Temple's bound with a proved gap for a 15-site piece of the square lattice in the Hubbard model

The sites, with one orbital each, lie on a square grid:

     1
     2   3   4
 5   6   7   8   9  10
11  12      13  14  15

The 19 nearest-neighbour bonds are 1–2–3–4, 5–6–7–8–9–10, 11–12, 13–14–15, 2–6, 3–7, 4–8, 5–11, 6–12, 8–13, 9–14 and 10–15. The Hamiltonian is H = −t Σ hᵢⱼ + U Σ nᵢ↑nᵢ↓, where hᵢⱼ = Σσ (c†ᵢσ cⱼσ + h.c.) hops along a bond. Here t = 1 and U = 4, so energies are in units of t.

With three electrons and total spin 1/2, this finite lattice model has 1,120 multiplets, with energies E₀ ≤ E₁ ≤ …. We bound E₀ from both sides, using only products of the Hamiltonian with vectors.

Bounds are rounded outwards: lower ones (including Temple's ρ) down, and upper ones (the mean energies) up. Differences and percentages come from the printed numbers.

Temple's inequality says that a state with mean energy m and variance σ² gives E₀ ≥ m − σ²/(ρ − m), provided that m < ρ ≤ E₁. It follows from ⟨(H − E₀)(H − ρ)⟩ ≥ 0. A Ritz value for E₁ is an upper bound, so it can't serve as ρ. But the repulsion is positive, so no level Eⱼ falls as U grows, and at U = 0 all are known. The one-electron levels are ±2.8178, ±2.3703, ±1.7648, ±1.2454, ±0.6973, ±0.4338, ±0.3185 and 0. Listing their occupations from the lowest up, the free doublets begin:

level | occupations | energy
E₀ | 21 | −8.0059
E₁ | 12 | −7.5584
E₂ | 201 | −7.4004
E₃–E₄ | 111 | −6.9529
E₅ | 2001 | −6.8810

The free E₁ gives ρ = −7.559, but at U = 4 the best trial state has m = −7.6145217, which leaves little room. So start from E₂ ≥ −7.401 and raise U in steps, with the start and the steps planned from the numerical low spectrum up to the final U. Eⱼ ≥ x means that at most j levels lie below x, so finding i of them in a window under x leaves at most j − i below the window, there and at all larger U. Residuals verify each value to 10⁻⁴ (<0.01 s in all, without the planning).

U | known | eigenvalues found below that | conclusion
1.2 | E₂ ≥ −7.401 | −7.4053 | E₁ ≥ −7.406

So ρ = −7.406 is valid at U = 4. The trial states are Lanczos vectors grown from the free ground doublet, which has Σ⟨nᵢ↑nᵢ↓⟩ = 0.0002 + 0.0118 + 0.0145 + 0.0048 + 2×0.0026 + 0.0343 + 0.0254 + 0.0368 + 0.0167 + 0.0020 + 0.0008 + 0.0060 + 0.0101 + 0.0016 = 0.1702, and so m ≈ −8.0059 + 4×0.1702. The tridiagonal matrix begins with −7.32, 1.80, −0.98, −1.71, 0.11 on its diagonal and 1.50, 2.76, 2.86, 2.94 beside it. Lehmann's bound is Temple's for the vector of the same Krylov space that makes it highest. Widths are shares of the 0.291 that m gains in all.

Lanczos steps | m ≥ E₀ | σ² | ρ − m | Temple | width | Lehmann | width
0 | −7.324 | 2.26 | −0.082 | no bound | – | no bound | –
1 | −7.566 | 0.191 | 0.160 | −8.76 | 410% | −8.68 | 383%
2 | −7.598 | 0.0454 | 0.192 | −7.84 | 83% | −7.79 | 66%
3 | −7.608 | 0.0192 | 0.202 | −7.704 | 33% | −7.670 | 21%
4 | −7.612 | 0.00814 | 0.206 | −7.652 | 14% | −7.636 | 8.2%
6 | −7.6139 | 0.00156 | 0.2079 | −7.6215 | 2.6% | −7.6181 | 1.4%
8 | −7.61439 | 0.000352 | 0.20839 | −7.6161 | 0.59% | −7.61526 | 0.30%
10 | −7.61447 | 0.000084 | 0.20847 | −7.61488 | 0.14% | −7.61466 | 0.065%
12 | −7.614500 | 0.000053 | 0.208500 | −7.61476 | 0.089% | −7.614569 | 0.024%
15 | −7.6145217 | 0.0000074 | 0.2085217 | −7.614558 | 0.012% | −7.614536 | 0.0049%

Taking E₀ ≈ −7.6145217, after two steps the upper bound is off by 0.017 and Temple's by 0.23. The inequality allows the admixed states to sit at ρ, 0.209 above E₀, while their typical excitation energy σ²/(m − E₀) is 0.0454/0.017 ≈ 2.7. The numerical E₁ ≈ −7.241 in place of ρ would narrow Temple's last bracket by a factor of 1.79. Temple's last bound is −7.614558, and Lehmann's best gives −7.614536 ≤ E₀ ≤ −7.6145217. This doublet is nondegenerate, with the next at least 0.2085217 higher.